Adding strictly correlated electrons to 11 sites of a triangular lattice

A finite lattice model has any number of electrons, at most one per site. Along two unit vectors at 60°, the sites are A (2,0), B (0,1), C (1,1), D (2,1), E (0,2), F (6,0), G (6,1), H (7,1), J (7,2), K (5,3), L (6,3):

     A       F
  B C D       G H
   E             J
              K L

The Coulomb pair energy 60/r is rounded to w = 60, 35, 30, 23, 20, 17, 15, 14, 13, 12, 12, 11, 11, 10, 10, 10, 9, 9, 8, 8 at squared distances r² = 1, 3, 4, 7, 9, 13, 16, 19, 21, 25, 27, 28, 31, 36, 37, 39, 43, 49, 52, 57. For 0 ≤ x ≤ 1 the mean occupations are ρ = A x, B 0.4, C 0.4, D x, E 0.5, F 0.4, G 0.4, H 0.4, J 0.5, K 0.6, L 0.6. A plan is a mixture of configurations (lists of occupied sites) with these means, and V(x) is the least mean repulsion of any plan.

The pair energies are
   B  C  D  E  F  G  H  J  K  L
A 35 60 60 30 15 13 11 10 12 10
B    60 30 60 11 10  9  8 10  8
C       60 60 13 12 10  9 11 10
D          35 17 15 12 11 14 11
E             11 11  9  9 11  9
F                60 35 23 23 20
G                   60 35 35 30
H                      60 30 35
J                         35 60
K                            60

Lower bounds. For a potential u on the sites, let c be the least of repulsion minus summed u over the 2048 configurations. Averaging over a plan gives V(x) ≥ c + Σ u_i ρ_i(x), a line of slope u_A + u_D. Each u below is optimal at the stated x, and a configuration that attains c is in brackets.
1. At x = 0, u = (62, 87, 91, 65, 89, 77, 100, 101, 112, 112, 130) has c = 103 − 381 = −278 (AEGL) and Σuρ = 428.1 + 127x, so V ≥ 150.1 + 127x.
2. At x = 1, u = (190, 152, 211, 195, 154, 109, 128, 124, 133, 138, 151) has c = 557 − 1160 = −603 (ABCDGJL) and Σuρ = 606.5 + 385x, so V ≥ 3.5 + 385x.
3. Lines 1 and 2 cross at x ≈ 0.57, where u = (129, 118, 152, 134, 120, 97, 118, 116, 124, 127, 141) has c = 346 − 764 = −418 (ABDGJL) and Σuρ = 523.2 + 263x, so V ≥ 105.2 + 263x.
4. Lines 1 and 3 cross at x ≈ 0.33, where u = (95, 88, 122, 100, 91, 83, 106, 106, 114, 115, 130) has c = 232 − 552 = −320 (ACGJK) and Σuρ = 451.5 + 195x, so V ≥ 131.5 + 195x.
5. Lines 2 and 3 cross at x ≈ 0.83, where u = (156, 119, 178, 161, 121, 98, 118, 116, 124, 127, 140) has c = 333 − 805 = −472 (ABDGJK) and Σuρ = 534.3 + 317x, so V ≥ 62.3 + 317x.
6. Lines 1 and 4 cross at x ≈ 0.27, where u = (66, 88, 93, 71, 91, 82, 105, 106, 114, 114, 129) has c = 185 − 474 = −289 (AEFHL) and Σuρ = 437.9 + 137x, so V ≥ 148.9 + 137x.
7. Lines 3 and 4 cross at x ≈ 0.39, where u = (115, 108, 142, 120, 111, 84, 107, 106, 114, 116, 131) has c = 232 − 594 = −362 (ACGJK) and Σuρ = 479.5 + 235x, so V ≥ 117.5 + 235x.
8. Lines 3 and 5 cross at x ≈ 0.79, where u = (130, 119, 153, 135, 121, 98, 118, 116, 124, 127, 141) has c = 346 − 767 = −421 (ABDGJL) and Σuρ = 524.9 + 265x, so V ≥ 103.9 + 265x.
9. Lines 2 and 5 cross at x ≈ 0.86, where u = (180, 143, 202, 185, 145, 100, 120, 116, 124, 129, 142) has c = 424 − 972 = −548 (ABCDGL) and Σuρ = 569.5 + 365x, so V ≥ 21.5 + 365x.
10. Lines 1 and 6 cross at x = 0.12, where u = (64, 88, 92, 68, 90, 80, 103, 104, 114, 114, 131) has c = 217 − 503 = −286 (AEHKL) and Σuρ = 435.8 + 132x, so V ≥ 149.8 + 132x.
11. Lines 3 and 7 cross at x ≈ 0.44, where u = (125, 117, 151, 130, 120, 93, 115, 114, 123, 125, 140) has c = 368 − 775 = −407 (ACEHKL) and Σuρ = 516.5 + 255x, so V ≥ 109.5 + 255x.
12. Lines 1 and 10 cross at x = 0.06, where u = (64, 88, 92, 67, 90, 79, 102, 103, 113, 113, 130) has c = 103 − 386 = −283 (AEGL) and Σuρ = 432.9 + 131x, so V ≥ 149.9 + 131x.
13. Lines 6 and 10 cross at x = 0.18, where u = (65, 88, 93, 69, 91, 80, 103, 104, 114, 113, 130) has c = 217 − 503 = −286 (AEGJL) and Σuρ = 435.5 + 134x, so V ≥ 149.5 + 134x.
14. Lines 3 and 11 cross at x ≈ 0.54, where u = (126, 117, 151, 131, 120, 94, 116, 114, 123, 126, 141) has c = 368 − 778 = −410 (ACEHKL) and Σuρ = 518.5 + 257x, so V ≥ 108.5 + 257x.

Upper bounds. At both ends, and wherever the highest line changes, a plan attains it:
x = 0: 0.2 EFHL + 0.1 BCGL + 0.1 BEGJL + 0.1 BEHKL + 0.1 BGJK + 0.1 CFJK + 0.1 CGJK + 0.1 CHKL + 0.1 EFJK costs 0.2·119 + 0.1·130 + 0.1·240 + 0.1·241 + 0.1·133 + 0.1·114 + 0.1·137 + 0.1·156 + 0.1·112 = 150.1.
Lines 1 and 12, x = 0.2/4 = 0.05: 0.2 CFJK + 0.2 EFHL + 0.15 BEHKL + 0.15 CGJK + 0.1 BEGJL + 0.05 AEGL + 0.05 BCHKL + 0.05 BDGL + 0.05 BGJK costs 0.2·114 + 0.2·119 + 0.15·241 + 0.15·137 + 0.1·240 + 0.05·103 + 0.05·243 + 0.05·104 + 0.05·133 = 156.45.
Lines 12 and 10, x = 0.1: 0.2 CFJK + 0.2 CGJK + 0.1 AEHKL + 0.1 BDGL + 0.1 BEFHL + 0.1 BEGJL + 0.1 BEHKL + 0.1 EFHL costs 0.2·114 + 0.2·137 + 0.1·217 + 0.1·104 + 0.1·207 + 0.1·240 + 0.1·241 + 0.1·119 = 163.
Lines 10 and 13, x = 0.3/2 = 0.15: 0.2 BEFHL + 0.2 CGJK + 0.15 AEHKL + 0.15 CFJK + 0.1 BDGL + 0.05 BDGJL + 0.05 BEGJL + 0.05 CEHKL + 0.05 EFJK costs 0.2·207 + 0.2·137 + 0.15·217 + 0.15·114 + 0.1·104 + 0.05·218 + 0.05·240 + 0.05·245 + 0.05·112 = 169.6.
Lines 13 and 6, x = 0.6/3 = 0.2: 0.2 AEHKL + 0.2 BEFHL + 0.2 CFJK + 0.1 BDGJL + 0.1 BDGL + 0.1 CEGJK + 0.1 CGJK costs 0.2·217 + 0.2·207 + 0.2·114 + 0.1·218 + 0.1·104 + 0.1·228 + 0.1·137 = 176.3.
Lines 6 and 4, x = 17.4/58 = 0.3: 0.1 AEFHL + 0.1 AEGJK + 0.1 AEHKL + 0.1 BCGJK + 0.1 BDGJL + 0.1 BDGL + 0.1 BDHKL + 0.1 CEFHL + 0.1 CEFJK + 0.1 CFJK costs 0.1·185 + 0.1·201 + 0.1·217 + 0.1·225 + 0.1·218 + 0.1·104 + 0.1·219 + 0.1·212 + 0.1·205 + 0.1·114 = 190.
Lines 4 and 7, x = 14/40 = 0.35: 0.2 CEFJK + 0.15 AEFHL + 0.15 BDHKL + 0.1 ACGJK + 0.1 BDGJL + 0.1 BDGL + 0.05 AEGJK + 0.05 AEHKL + 0.05 BCGJK + 0.05 CEFHL costs 0.2·205 + 0.15·185 + 0.15·219 + 0.1·232 + 0.1·218 + 0.1·104 + 0.05·201 + 0.05·217 + 0.05·225 + 0.05·212 = 199.75.
Lines 7 and 11, x = 8/20 = 0.4: 0.2 AEFHL + 0.2 BDHKL + 0.2 CEFJK + 0.1 ACGJK + 0.1 AEGJK + 0.1 BCDGL + 0.1 BDGJL costs 0.2·185 + 0.2·219 + 0.2·205 + 0.1·232 + 0.1·201 + 0.1·246 + 0.1·218 = 211.5.
Lines 11 and 14, x = 1/2 = 0.5: 0.2 AEFHL + 0.2 AEFJK + 0.2 BDGJK + 0.1 ACEHKL + 0.1 BCDGJL + 0.1 BCDGL + 0.1 CDHKL costs 0.2·185 + 0.2·179 + 0.2·203 + 0.1·368 + 0.1·369 + 0.1·246 + 0.1·253 = 237.
Lines 14 and 3, x = 3.3/6 = 0.55: 0.2 AEFHL + 0.2 AEFJK + 0.2 BCDHKL + 0.1 ADEGL + 0.1 BCDGJL + 0.1 BDGJK + 0.05 ACGJK + 0.05 CDGJK costs 0.2·185 + 0.2·179 + 0.2·370 + 0.1·224 + 0.1·369 + 0.1·203 + 0.05·232 + 0.05·237 = 249.85.
Lines 3 and 8, x = 1.3/2 = 0.65: 0.2 ADEHKL + 0.2 AEFHL + 0.2 BCDGJK + 0.1 ABDGL + 0.1 AEFJK + 0.1 BCDGJL + 0.05 ACFJK + 0.05 CDFJK costs 0.2·349 + 0.2·185 + 0.2·355 + 0.1·222 + 0.1·179 + 0.1·369 + 0.05·211 + 0.05·216 = 276.15.
Lines 8 and 5, x = 41.6/52 = 0.8: 0.2 ADEFHL + 0.2 ADEHKL + 0.2 BCDGJK + 0.1 ABDGJL + 0.1 ABDGL + 0.1 ACEFJK + 0.1 ACFJK costs 0.2·320 + 0.2·349 + 0.2·355 + 0.1·346 + 0.1·222 + 0.1·332 + 0.1·211 = 315.9.
Lines 5 and 9, x = 40.8/48 = 0.85: 0.2 ADEFHL + 0.15 ACEFJK + 0.1 ABDGJK + 0.1 ABDGJL + 0.1 ACDHKL + 0.1 ADEHKL + 0.1 BCDGJK + 0.05 ABDGL + 0.05 ADEGL + 0.05 BCDFJK costs 0.2·320 + 0.15·332 + 0.1·333 + 0.1·346 + 0.1·406 + 0.1·349 + 0.1·355 + 0.05·222 + 0.05·224 + 0.05·335 = 331.75.
Lines 9 and 2, x = 18/20 = 0.9: 0.2 ABDGJK + 0.2 ADEFHL + 0.1 ABDGJL + 0.1 ACDEGL + 0.1 ACDHKL + 0.1 ACEFJK + 0.1 ADEHKL + 0.1 BCDFJK costs 0.2·333 + 0.2·320 + 0.1·346 + 0.1·426 + 0.1·406 + 0.1·332 + 0.1·349 + 0.1·335 = 350.
x = 1: 0.2 ABDGJK + 0.2 ADEFHL + 0.1 ABCDGL + 0.1 ABDEGJL + 0.1 ACDEHKL + 0.1 ACDFJK + 0.1 ACDHKL + 0.1 ADEFJK costs 0.2·333 + 0.2·320 + 0.1·424 + 0.1·500 + 0.1·560 + 0.1·373 + 0.1·406 + 0.1·316 = 388.5.
Mixing neighbouring plans attains it in between, so V is exact throughout. Its greatest sag below its end-to-end chord is 33.96, and relative to that the largest gap was 95% with 2 lines, 11% with 3, 6.2% with 4, 4.5% with 5, 4.3% with 6, 2.3% with 7 to 10 and 0.22% with 11 to 13.

At a kink two potentials are optimal, so their difference stops a combination of counts n from fluctuating:
x | slope | in every optimal plan
0.05 | 127 → 131 | 2n(ADFGH) + n(BCEJK) = 5
0.1 | 131 → 132 | n(DFGHJKL) = 3
0.15 | 132 → 134 | n(ACDE) − n(KL) = 0
0.2 | 134 → 137 | 2n(DFGH) + n(AK) − n(L) = 3, and also n(DFGHK) = 2
0.3 | 137 → 195 | 29n(ACD) + n(FGKL) = 31
0.35 | 195 → 235 | 20n(ABCDE) + n(FGKL) = 42
0.4 | 235 → 255 | 10n(AD) + 9n(BCEFJKL) + 8n(GH) = 45, and also n(ABCDEFGHJKL) = 5
0.5 | 255 → 257 | n(ADFGKL) = 3
0.55 | 257 → 263 | 3n(ADF) + 2n(GH) + n(BCJK) = 8, and also n(ADFGHJKL) = 4
0.65 | 263 → 265 | n(ABCDEF) = 3
0.8 | 265 → 317 | 26n(AD) + 25n(C) − n(L) = 51, and also n(ACD) = 2
0.85 | 317 → 365 | 12n(ABCDE) + n(FGKL) = 38
0.9 | 365 → 385 | 10n(AD) + 9n(BCEFJKL) + 8n(GH) = 55, and also n(ABCDEFGHJKL) = 6
For any bias b between 137 and 195, V(x) − bx is least at x = 0.3. Of the slope's overall rise of 258, the kinks where the total number is sharp carry 20 at x = 0.4 (five electrons) and 20 at x = 0.9 (six electrons).